An expectation value from energy bounds for a quadratic-plus-quartic potential in three dimensions

(a) A particle in three dimensions has H = −∇² + V with V = r⁴/2 − r²/4 (ħ²/2m = 1). E₀ is its lowest energy. Enclose ⟨r⟩₀, the average in the eigenstate of energy E₀.
(b) As in (a), with V = r⁴/2 − 2r².

Bounds are rounded outwards (lower ones down, upper ones up). Gaps and percentages come from the rounded numbers as printed.

(a) The ground state has no node, so work among radial states. Here ∇²ψ = ψ″ + 2ψ′/r, with weight r².

If H + λO ≥ e, then E₀ + λ⟨O⟩₀ ≥ e. With an upper bound on E₀, each sign of λ bounds ⟨O⟩₀ from one side. Here O = r. Take ψ = (1 + 5r²/8)φ with φ = e^(−15r²/16), so that ψ′/φ = −75r³/64 − 5r/8. Averaging over the normalized φ², ⟨rⁿ⁺²⟩/⟨rⁿ⟩ = 4(n + 3)/15, so ⟨r²⟩ = 4/5, ⟨r⁴⟩ = 16/15, ⟨r⁶⟩ = 448/225 and ⟨r⁸⟩ = 1792/375. Then
  norm = ⟨25r⁴/64 + 5r²/4 + 1⟩ = 5/12 + 1 + 1 = 29/12
  kinetic = ⟨5625r⁶/4096 + 375r⁴/256 + 25r²/64⟩ = 175/64 + 25/16 + 5/16 = 295/64
  potential = ⟨25r⁸/128 + 135r⁶/256 + 3r⁴/16 − r²/4⟩ = 14/15 + 21/20 + 1/5 − 1/5 = 119/60
and E₀ ≤ (295/64 + 119/60)/(29/12) = 6329/2320 < 2.7281. That decimal is used below.

For real W(r), integrating ‖ψ′ + Wψ‖² by parts gives H = A†A + U, with A = d/dr + W and U = V + div W − W², where div W = W′ + 2W/r (it is enough to treat ψ that vanish near r = 0). As A†A ≥ 0, H ≥ inf U, and a number lies under U if the difference can be written with no negative term.

With λ = 1, V becomes r⁴/2 − r²/4 + r. For W = 5r/4,
  div W = 15/4 and W² = 25r²/16
  U = r⁴/2 − 29r²/16 + r + 15/4
  U − 10/3 = r⁴/2 − 29r²/16 + r + 5/12 = (r − 6/5)²(r²/2 + 1525r/1296 + 125/432) + 151r³/6480 + r²/450 ≥ 0
so H + O ≥ 10/3 > 3.333. Hence ⟨O⟩₀ ≥ (10/3 − 2.7281) = 18157/30000 > 0.605.

With λ = −1, V becomes r⁴/2 − r²/4 − r. For W = 3r²/5 + 9r/40 + 9/80,
  div W = 12r/5 + 27/40 + 9/(40r) and W² = 9r⁴/25 + 27r³/100 + 297r²/1600 + 81r/1600 + 81/6400
  U = 7r⁴/50 − 27r³/100 − 697r²/1600 + 2159r/1600 + 4239/6400 + 9/(40r)
  r(U − 329/200) = 7r⁵/50 − 27r⁴/100 − 697r³/1600 + 2159r²/1600 − 6289r/6400 + 9/40 = (r − 3/2)²[(r − 1/2)²(7r/50 + 1/25) + (1/4)(r − 3/5)² + 23r/14400] + r³/360 + r²/600 ≥ 0
so H − O ≥ 329/200 = 1.645. Hence ⟨O⟩₀ ≤ (329/200 − 2.7281)/(−1) = 10831/10000 < 1.084.

So 0.605 ≤ ⟨r⟩₀ ≤ 1.084, a gap of 120% of the observable's standard deviation (0.399). Numerically (uncertified) ⟨r⟩₀ ≈ 1.0185. On the same scale the lower bound misses it by 104%, and the upper by 16%.

(b) Take ψ = (1 + 3r²/2)φ with φ = e^(−3r²/4), so that ψ′/φ = 3r/2 − 9r³/4. Averaging over the normalized φ², ⟨rⁿ⁺²⟩/⟨rⁿ⟩ = (n + 3)/3, so ⟨r²⟩ = 1, ⟨r⁴⟩ = 5/3, ⟨r⁶⟩ = 35/9 and ⟨r⁸⟩ = 35/3. Then
  norm = ⟨9r⁴/4 + 3r² + 1⟩ = 15/4 + 3 + 1 = 31/4
  kinetic = ⟨81r⁶/16 − 27r⁴/4 + 9r²/4⟩ = 315/16 − 45/4 + 9/4 = 171/16
  potential = ⟨9r⁸/8 − 3r⁶ − 11r⁴/2 − 2r²⟩ = 105/8 − 35/3 − 55/6 − 2 = −233/24
and E₀ ≤ (171/16 − 233/24)/(31/4) = 47/372 < 0.127.

With λ = 2, V becomes r⁴/2 − 2r² + 2r. For W = 8r²/15 + 1/4,
  div W = 32r/15 + 1/(2r) and W² = 64r⁴/225 + 4r²/15 + 1/16
  U = 97r⁴/450 − 34r²/15 + 62r/15 − 1/16 + 1/(2r)
  r(U − 49/20) = 97r⁵/450 − 34r³/15 + 62r²/15 − 201r/80 + 1/2 = (r − 3/2)²[(r − 1/2)²(97r/450 + 3359/10800) + (5929/10800)(r − 79/154)²] + r⁴/450 + 11r³/5400 ≥ 0
so H + 2O ≥ 49/20 = 2.45. Hence ⟨O⟩₀ ≥ (49/20 − 47/372)/2 = 2161/1860 > 1.161.

With λ = −2, V becomes r⁴/2 − 2r² − 2r. For W = 7r²/10 − 7/5 + 19/(25r),
  div W = 14r/5 − 14/(5r) + 19/(25r²) and W² = 49r⁴/100 − 49r²/25 + 133r/125 + 49/25 − 266/(125r) + 361/(625r²)
  U = r⁴/100 − r²/25 − 33r/125 − 49/25 − 84/(125r) + 114/(625r²)
  r²(U + 2093/750) = r⁶/100 − r⁴/25 − 33r³/125 + 623r²/750 − 84r/125 + 114/625 = (r − 2)²[(r − 2/3)²(r²/100 + 81r/2500 + 513/5000) + 97r³/5000 + 451r²/45000] + 23r⁵/15000 ≥ 0
so H − 2O ≥ −2093/750 > −2.791. Hence ⟨O⟩₀ ≤ (−2093/750 − 47/372)/(−2) < 1.459.

So 1.161 ≤ ⟨r⟩₀ ≤ 1.459, a gap of 66% of the observable's standard deviation (0.453). Numerically (uncertified) ⟨r⟩₀ ≈ 1.3069. On the same scale the lower bound misses it by 32%, and the upper by 34%.